Zero-point isotope shift between ⁶Li¹⁶O⁻ and ⁷Li¹⁶O⁻

The ³Π state of ⁶Li¹⁶O⁻, not rotating and with electron spin ignored, is modelled in cm⁻¹ on the whole line by

H = −8.677 d²/dx² + V, V = 14270y² − 1000y³ + 1400y⁴ − 300y⁵, y = 1 − e⁻ˣ < 1.

Here x = 1.5(r − 1.774) for a bond length r in Å, and the reduced mass 4.3713 u gives the kinetic coefficient K = 8.677. V was fitted to CCSD(T)/def2-TZVPPD energies from 1.48 to 2.35 Å (rms error 8 cm⁻¹ about its unrounded minimum) and made to keep a single well outside that range; the rounded numbers define H.

For ⁷Li¹⁶O⁻ (reduced mass 4.8768 u) V is the same and K = 7.7776. With E(K) the lowest eigenvalue, bound Δ = E(8.677) − E(7.7776), and the rms spread of r in ⁶Li¹⁶O⁻. All claims are about this model, not about experiment.

Bounds, including derived ones and any figure marked "at least", are rounded outwards (lower ones down, upper ones up). Percentages of Δ come from the printed bounds, and ⟨V⟩ is the printed upper bound less the kinetic energy.

Sturm's theorem gives V ≥ 14091(y − 0.00024)² − 0.06, a Morse curve, so at each K used below

E(K) ≥ 0.99976√(14091K) − K/4 − 0.06.

This is 347.35 for ⁶Li¹⁶O⁻ and 328.96 for ⁷Li¹⁶O⁻. The state exp(−px − be⁻ˣ) has kinetic energy Kp/2. For ⁶Li¹⁶O⁻, p = 40.14 and b = 40.7 give 174.1474 and ⟨V⟩ ≈ 176.0216, so E ≤ 350.1690, with energy variance 16.82. For ⁷Li¹⁶O⁻, p = 42.44 and b = 43 give 165.0407 and ⟨V⟩ ≈ 166.5705, so E ≤ 331.6112, with energy variance 13.80. From V ≥ 14100(y − 0.0006)² − 1, the next levels are at least 1028.1 and 974.3. Temple's inequality subtracts 16.82/677.93 and 13.80/642.69, leaving the lower bounds 350.1441 and 331.5896.

Subtracting gives 15.7 ≤ Δ ≤ 21.3 with the Morse bound. But H is linear in K, so E(K) is concave, and the slope Δ/0.8994 lies between those of chords reaching a distance h further out on either side, to fictitious masses. Errors in E are then multiplied by 0.8994/h, while curvature costs more as h grows. With h = 1, the Morse formula gives E(9.677) ≥ 366.69 and E(6.7776) ≥ 307.2, so

(366.69 − 350.169)/1 ≤ Δ/0.8994 ≤ (331.6112 − 307.2)/1, or 14.8 ≤ Δ ≤ 22.0.

The table repeats this with three grades of bound on E, each also calculated at the fictitious masses. The last multiplies the trial state by a sextic in y (5 ms per mass), which gives [350.1620005, 350.1620006] and [331.6049895, 331.6049896] for the two real ones.

Δ from | Morse | Temple | Temple, 7 functions
subtraction | [15.7, 21.3] | [18.532, 18.580] | [18.5570109, 18.5570111]
h = 4 | [15.5, 23.0] | [16.3, 22.6] | [16.3, 22.6]
h = 1 | [14.8, 22.0] | [17.5, 19.8] | [17.5, 19.8]
h = 0.3 | [9, 28] | [17.8, 19.4] | [17.9, 19.3]
h = 0.08 | [−14, 49] | [17.7, 19.4] | [18.0, 19.2]
h = 0.02 | [−109, 139] | [16.9, 20.2] | [18.0, 19.1]

With the Morse bound, subtraction (30% of Δ) beats the best chords (39%, at h = 1). With Temple's, subtraction (0.26% of Δ) beats the best chords (8.6%, at h = 0.3). With 7 functions, subtraction (1.1×10⁻⁶% of Δ) beats the best chords (5.9%, at h = 0.02). The table's best ends give 18.5570109 ≤ Δ ≤ 18.5570111 cm⁻¹. The harmonic rule √14270·(√8.677 − √7.7776) = 18.7356 is too high by at least 0.17; less the Morse term 0.8994/4 it is 18.5108, too low by at least 0.046.

The slope dE/dK is ⟨−d²/dx²⟩. Chords to K = 8.677 ± 0.009, with 11 functions, put it between 20.0727 and 20.0834, so Heisenberg's inequality gives Var x ≥ 1/(4·20.0834). In the other direction, the sum rule Σₙ(Eₙ − E₀)|x₀ₙ|² = 8.677 gives Var x ≤ 8.677/(E₁ − E₀). From V ≥ 14100y² − 5, E₂ ≥ 1689, and Lehmann's method with 10 functions proves E₁ − E₀ ≥ 686.929. Dividing by the scale 1.5 Å⁻¹, the rms spread of r in ⁶Li¹⁶O⁻ lies in [7.438, 7.493] pm. A grid solution has 7.466 pm, with 1.4% of the sum rule beyond n = 1 (both uncertified). The harmonic value 7.4025 pm is too low by at least 0.035 pm.

Gaps and ratios use the printed bounds unless stated. Intermediate decimals and uncertified values are each rounded from full precision.